Gap of a frustration-free condensate with 3 modes

N bosons with annihilators a, b, c have the Hamiltonian H/N, where H = B₁†B₁ + B₂†B₂ + B₃†B₃ + B₄†B₄ + B₅†B₅ and
B₁ = ab − b²
B₂ = ac − bc
B₃ = ac − c²
B₄ = b² − bc
B₅ = bc − c²
Bound the least nonzero level Δ as N → ∞.

All bounds are rounded outwards (lower ones down, upper ones up). The percentage width comes from the printed bounds.

H is a sum of positive terms hᵢⱼ, one for each pair of particles. On monomials in the creation operators it acts by differentiation, and is an integer matrix. Two particles: H = [[1,0,−2,0,0], [0,2,0,−1,−2], [−1,0,4,−1,0], [0,−1,−2,3,−2], [0,−1,0,−1,4]] on ab,ac,b²,bc,c²; and H = 0 on any other pair. So a pair term has norm at most 5.719.

Upper bounds. A condensate φ on which every B vanishes has zero energy. Move one boson to an eigenvector of the weighted sum of ∇B∇Bᵀ/|φ|². That state is an eigenstate of H/N up to an error of order 1/√N, so each nonzero eigenvalue x is at least Δ. For example, by amplitudes a:b:c,
1:0:0 has [[0,0,0], [0,1,0], [0,0,2]], x(x − 1)(x − 2) = 0, so Δ ≤ 1.
1:1:1 has [[3,−2,−1], [−2,4,−2], [−1,−2,3]]/3, x(3x − 4)(x − 2) = 0, so Δ ≤ 4/3.

Lower bounds. H² sums products of pair terms that coincide (≥ 0), share one particle (T) or are disjoint (R ≥ 0). If T + tR ≥ κH for n particles and some fixed t, averaging over the n-subsets of N particles gives T + tR(n − 3)/(N − 3) ≥ κH(N − 2)/(n − 2). For large N the left side is at most H², so Δ ≥ κ/(n − 2). For n = 3, κ is the least generalized eigenvalue away from the zero mode. On the class of connected states on which H acts:
a²b,a²c,ab²,abc,ac²,b³,b²c,bc²,c³: H = [[2,0,−2,0,0,0,0,0,0], [0,4,0,−1,−2,0,0,0,0], [−2,0,6,−1,0,−6,0,0,0], [0,−2,−2,6,−2,0,−4,−2,0], [0,−2,0,−1,8,0,0,−2,−6], [0,0,−2,0,0,12,−2,0,0], [0,0,0,−2,0,−6,10,−4,0], [0,0,0,−1,−2,0,−4,10,−6], [0,0,0,0,−2,0,0,−2,12]], T = [[2,0,−6,0,0,12,0,0,0], [0,8,0,−5,−12,0,4,6,12], [−6,0,28,−5,0,−78,12,2,0], [0,−10,−10,28,−8,30,−40,−6,24], [0,−12,0,−4,52,0,10,−16,−78], [4,0,−26,5,0,108,−30,6,0], [0,4,12,−20,10,−90,88,−50,18], [0,6,2,−3,−16,18,−50,86,−84], [0,4,0,4,−26,0,6,−28,108]], 147κ⁸ − 5740κ⁷ + 88158κ⁶ − 676146κ⁵ + 2726308κ⁴ − 5653297κ³ + 5702835κ² − 2492104κ + 311547 = 0, κ = 0.2002
So Δ ≥ 0.200.

Lower bounds on Δ as n grows. Knabe's version uses only the n-particle gap ε and the pair term's norm, and the other columns are κ/(n − 2):
n | largest matrix | gap ε of H ≥ | Knabe (ε − 5.719)/(n − 2) | t = 0 | t = 1 | t = 100 | seconds
3 | 9 | 1.184 | none | 0.200 | 0.200 | 0.200 | 0.02
4 | 14 | 1.773 | none | 0.210 | 0.260 | 0.714 | 0.02
5 | 20 | 2.393 | none | 0.219 | 0.318 | 0.879 | 0.02
7 | 35 | 3.815 | none | 0.233 | 0.430 | 0.976 | 0.03
10 | 65 | 6.471 | 0.094 | 0.248 | 0.574 | 0.9930 | 0.04
15 | 135 | 11.61 | 0.453 | 0.262 | 0.723 | 0.9963 | 0.09
25 | 350 | 21.8 | 0.699 | 0.278 | 0.835 | 0.9980 | 0.7

So 0.9980 ≤ Δ ≤ 1, a width of 0.20% of the upper bound. A worst state (uncertified) at n = 25, t = 100 has mean composition 96:4:≈0%, against 100:0:0% for the best condensate above.